Stretching zero-point energy of (E)-acetaldoxime

Consider the 8 bonds of (E)-acetaldoxime (SMILES C/C=N/O), with the dihedral C–N–O–H near 180°, leaving out all other motion: 1 is C–C (1.495 Å, a = 1.77 Å⁻¹); 2 is C–N (1.275 Å, a = 2.08 Å⁻¹); 3 is N–O (1.388 Å, a = 2.19 Å⁻¹); 4 is C–H (1.103 Å, a = 1.94 Å⁻¹); 5 is C–H (1.099 Å, a = 1.92 Å⁻¹); 6 and 7 are C–H (1.104 Å, a = 1.94 Å⁻¹); 8 is O–H (0.966 Å, a = 2.35 Å⁻¹). With Δrᵢ a bond's extension and aᵢ its Morse parameter, let xᵢ = aᵢΔrᵢ ∈ ℝ, pᵢ = −i∂/∂xᵢ and yᵢ = 1 − exp(−xᵢ). Wilson's kinetic matrix and B3LYP/def2-SVP force constants, rounded and without couplings under 0.4%, give symmetric matrices g and f. In cm⁻¹, H = p·gp + y·fy, with

p·gp = 8.8p₁² + 11.3p₂² + 10.8p₃² + 68.2(p₄² + p₆² + p₇²) + 66.8p₅² + 98.2p₈² − 5.3p₁p₂ − 4.8p₁p₄ − 3.3p₁p₅ − 3.4(p₁p₆ + p₁p₇ + p₅p₆ + p₅p₇) − 4.1p₂p₃ − 5.6p₂p₄ − 2.4p₃p₈ − 3.1p₆p₇,
y·fy = 40100y₁² + 65400y₂² + 27500y₃² + 35200y₄² + 36800y₅² + 34800(y₆² + y₇²) + 37400y₈² + 5500y₁y₂ + 540y₁y₃ + 840y₁y₄ + 720y₁y₅ + 1500(y₁y₆ + y₁y₇) + 7600y₂y₃ + 2400y₂y₄ + 270(y₃y₆ + y₃y₇) + 530y₆y₇.

Bound its lowest eigenvalue E. All claims are about this model, not about experiment.

Bounds, including any figure marked "at least", are rounded outwards (lower ones down, upper ones up); within lower bounds, ε and d·η/2 are rounded up, and the bonds' energies down. The percentages below come from the printed numbers.

Uncoupled, each bond would be a Morse oscillator with energy √(gᵢᵢfᵢᵢ) − gᵢᵢ/4, in all 591.837 + 856.838 + 542.277 + 1532.350 + 1551.178 + 2·1523.521 + 1891.874 = 10013.396. Since |2gᵢⱼpᵢpⱼ| ≤ ε(gᵢᵢpᵢ² + gⱼⱼpⱼ²) for ε = |gᵢⱼ|/√(gᵢᵢgⱼⱼ), and likewise for f, paying for the cross terms leaves the shares (0.427, 0.447, 0.777, 0.801, 0.879, 0.881, 0.881, 0.963) of the gᵢᵢ and (0.873, 0.83, 0.891, 0.962, 0.99, 0.966, 0.966, 1) of the fᵢᵢ. So E ≥ 361.74 + 522.36 + 451.35 + 1346.43 + 1447.91 + 2·1406.18 + 1856.99 = 8799.14, and with one quantum in bond 1 the next level is at least 9517.01.

Completing a square with any vector field F(x) gives p·gp ≥ div F − F·g⁻¹F. Take F = N(y − η) for a matrix N with diagonal d, so that div F = Σdᵢ(1 − yᵢ), and put η = f⁻¹d/2. What remains is a quadratic form, and

E ≥ tr N − d·η/2 whenever f − Nᵀg⁻¹N ⪰ 0.

For N = diag(381.7, 655.4, 478.8, 1428.9, 1485.7, 1471.2, 1471.2, 1895.1) that matrix has the pivots 21600, 20800, 5090, 2780, 3070, 1890, 524, 0.247, and E ≥ 9268 − 87.91. The choice N = √(gf) makes the matrix vanish. Its trace is half the sum of the harmonic frequencies 1052.7, 1122.3, 1730.3, 3027.3, 3101.2, 3104.1, 3164.4, 3833.1, which before their rounding is at least 10067.63. It has d = (576.90, 843.86, 536.81, 1546.93, 1567.24, 1539.76, 1539.76, 1916.36) and η = (0.00554, 0.00531, 0.00876, 0.0217, 0.0212, 0.0218, 0.0218, 0.0256), whose unrounded values give d·η/2 ≤ 97.76.

From above, take the product of exp(−bᵢ(1 − mᵢ)xᵢ + bᵢyᵢ), with b = (67.5, 76.08, 50.46, 22.72, 23.47, 22.59, 22.59, 19.52) and means ⟨y⟩ = m = (0.00574, 0.00542, 0.00889, 0.0218, 0.0212, 0.0218, 0.0218, 0.0256). Its energy is 4958.97 (kinetic) + 4958.39 (variances) + 98.04 (m·fm). Ritz's method multiplies it by polynomials in y. Each distance below is to the best opposite bound, 9969.87 or 9970.03, relative to the anharmonic correction 97.76.

method | bound | distance | time
N diagonal | ≥ 9180.09 | 808% | 40 ms
N on bonds that meet (30 entries) | ≥ 9954.3 | 16% | 70 ms
N full (64 entries) | ≥ 9969.87 | 0.16% | 20 ms
degree 0 (1 function) | ≤ 10015.5 | 47% | 40 ms
degree 2 (45 functions) | ≤ 9971.7 | 1.9% | 50 ms
degree 4 (495 functions) | ≤ 9970.09 | 0.23% | 80 ms
degree 6 (3003 functions) | ≤ 9970.03 | 0.16% | 200 ms

Temple's inequality cannot start, since 9517.01 is 453 below the trial energy. So 9969.87 ≤ E ≤ 9970.03 for (E)-acetaldoxime, and the uncoupled value is too high by at least 43.

Forcing some entries of N to zero, and maximizing its trace again, shows what the 5 kinds of pair with the largest |NᵢⱼNⱼᵢ| are worth; the loss is the fall in the lower bound. Couplings are relative to the geometric mean of the diagonal, and the correlation of the y's is the Ritz state's.

pairs | bonds | in g | in f | correlation | loss
(1,2) | C–C, C–N | −0.266 | 0.054 | −0.162 | 150
(2,4) | C–N, C–H | −0.101 | 0.025 | −0.061 | 79
(1,4) | C–C, C–H | −0.098 | 0.011 | −0.050 | 83
(2,3) | C–N, N–O | −0.186 | 0.090 | −0.135 | 63
(1,5) | C–C, C–H | −0.068 | 0.009 | −0.036 | 46

For other masses, recalculate the full N, and the Ritz value at degree 6 with b and m adapted to the new g. A deuteron on bond 4 makes g₄₄ = 36.75 and 9560.91 ≤ E ≤ 9561.09. A deuteron on bond 5 makes g₅₅ = 35.99 and 9559.35 ≤ E ≤ 9559.51. A deuteron on bond 6 makes g₆₆ = 36.75 and 9566.67 ≤ E ≤ 9566.83. A deuteron on bond 8 makes g₈₈ = 52.05 and 9460.00 ≤ E ≤ 9460.16. In this model deuterium therefore prefers bond 8 (O–H), by at least 99 cm⁻¹.

Gaps and ratios use the printed bounds unless stated. Intermediate decimals and uncertified values are each rounded from full precision. The final lower bound is that of the full N, kept to eight decimals.